Gap at charge neutrality of a Dirac cone in a rectangular superlattice with plane group pg

In the infinite plane, H = σ·p + U + mσz with p = −i∇ and

U = 0.3 C₁ − 0.2 C₂ − 0.2 C₃
m = 0.5
C₁ = cos x
C₂ = sin x sin y
C₃ = sin 2x cos y

The coordinates are the phases of the reciprocal basis vectors b₁ and b₂, the second anticlockwise of the first, and energies are in units of ħ|b₁| times the cone's velocity. Reciprocal vectors G = (h, j) have integer entries, and |G|² = h² + 2j². Number the bands in order as …, −1, 1, …, continuing from the bare cones. Bound Δ = min E₁(k) − max E₋₁(k). Γ is the point k = 0.

Bounds, including those on ‖W‖ and |k| below, are rounded outwards (lower ones down, upper ones up). Percentages and bounds on Δ come from the printed numbers.

Subdivision bounds the two entries of W = U + mσz: 0.03 ≤ 0.5 + 0.3 C₁ − 0.2 C₂ − 0.2 C₃ ≤ 0.97 and −0.97 ≤ −0.5 + 0.3 C₁ − 0.2 C₂ − 0.2 C₃ ≤ −0.03. So ‖W‖ ≤ 0.97.

H has no lowest level, so a truncated matrix A gives no bound by itself. In the window |E| < 0.97, and for |k| ≤ 0.867, an omitted wave keeps a margin d = |G| − 0.867 − 0.97 − 0.97. If every d is positive, the omitted block of H − E has an inverse between ±1/d, even while W is being switched on. So by the Schur complement, with N states kept, bands −1 and 1 lie between levels N/2 and N/2 + 1 of A − R and the same levels of A + R, where R = Σ W|p⟩⟨p|W/d over the omitted states. A bound counts only if it falls inside the window. Where a coarse search puts the edges:

states | least d | E₋₁ at (0, 0), in A | certified | E₁ at (0, 0), in A | certified
22 | (√6 − 0.867) − 1.94 ≈ −0.36 | −0.4548 | no bound | 0.4548 | no bound
46 | (√11 − 0.867) − 1.94 ≈ 0.51 | −0.4529 | [−0.4542, −0.4516] | 0.4529 | [0.4516, 0.4542]
94 | (√22 − 0.867) − 1.94 ≈ 1.88 | −0.45272 | [−0.45273, −0.45271] | 0.45272 | [0.45271, 0.45273]

In A, E₋₁ is too low with 22 or 46 states, and E₁ is too high with 22 or 46 states. The lattice's symmetries, with the spin turned to match and time reversed for each reflection, leave 1/2 of the zone, a quadrilateral with corners X = (1/2, 0), X′ = (−1/2, 0), S = (1/2, 1/2) and S′ = (−1/2, 1/2).

k | bare cones | E₋₁ | E₁
(0, 0) | 0, 0 | [−0.453, −0.452] | [0.452, 0.453]
X | −0.50, 0.50 | [−0.584, −0.583] | [0.583, 0.584]
(0, 1/2) | −0.71, 0.71 | [−0.790, −0.789] | [0.789, 0.790]
S | −0.87, 0.87 | [−0.842, −0.841] | [0.841, 0.842]

A is affine in k. On a triangle, the top Ritz value of A + R in the centre's states up to band −1 is convex, and so greatest at a corner. Six triangles give E₋₁ ≤ −0.416, as the worst cell keeps the better bound that the same test gave on a larger cell, from which it was cut:

corners | top Ritz value there | bound kept from a larger cell
(0, 0), X′, (0, 1/4) | −0.416, −0.520, −0.485 | –
(0, 1/4), X′, S′ | −0.483, −0.495, −0.773 | –
(0, 1/4), S, S′ | −0.536, −0.731, −0.731 | –
(1/4, 1/8), (0, 0), (0, 1/4) | −0.506, −0.419, −0.526 | –
X, (0, 0), (1/4, 1/8) | −0.555, −0.398, −0.518 | −0.416 on X, (0, 0), (0, 1/4)
X, S, (0, 1/4) | −0.495, −0.773, −0.483 | –

For E₁, add to A − R a large multiple of the projector on the centre's states up to band −1. By its rank, the least eigenvalue is still at most the level that bounds E₁. That is concave, and so least at a corner. Six triangles give E₁ ≥ 0.416, as the worst cell keeps the better bound that the same test gave on a larger cell, from which it was cut:

corners | least eigenvalue there | bound kept from a larger cell
(0, 0), X′, (0, 1/4) | 0.416, 0.519, 0.485 | –
(0, 1/4), X′, S′ | 0.483, 0.494, 0.772 | –
(0, 1/4), S, S′ | 0.535, 0.729, 0.729 | –
(1/4, 1/8), (0, 0), (0, 1/4) | 0.506, 0.419, 0.526 | –
X, (0, 0), (1/4, 1/8) | 0.554, 0.397, 0.518 | 0.416 on X, (0, 0), (0, 1/4)
X, S, (0, 1/4) | 0.494, 0.772, 0.483 | –

Conversely, E₋₁ ≥ −0.452721 at Γ and E₁ ≤ 0.452721 there too, so Δ ≤ 0.905442. The slack is the distance to that, as a share of its size. Now bisect the worst cell repeatedly, each half keeping its parent's bound if that is better.

triangles | max E₋₁ ≤ | min E₁ ≥ | Δ ≥ | slack | time
6 + 6 | −0.416 | 0.416 | 0.832 | 8.1% | 0.3 s
24 + 24 | −0.4486 | 0.4486 | 0.8972 | 0.91% | 1.5 s
100 + 100 | −0.452714 | 0.452714 | 0.905428 | 0.0015% | 6.5 s

So 0.905428 ≤ Δ ≤ 0.905442. Discarding the cells whose bounds rule them out puts the maximum within 0.0056 of Γ and the minimum within 0.0056 of Γ, up to symmetry.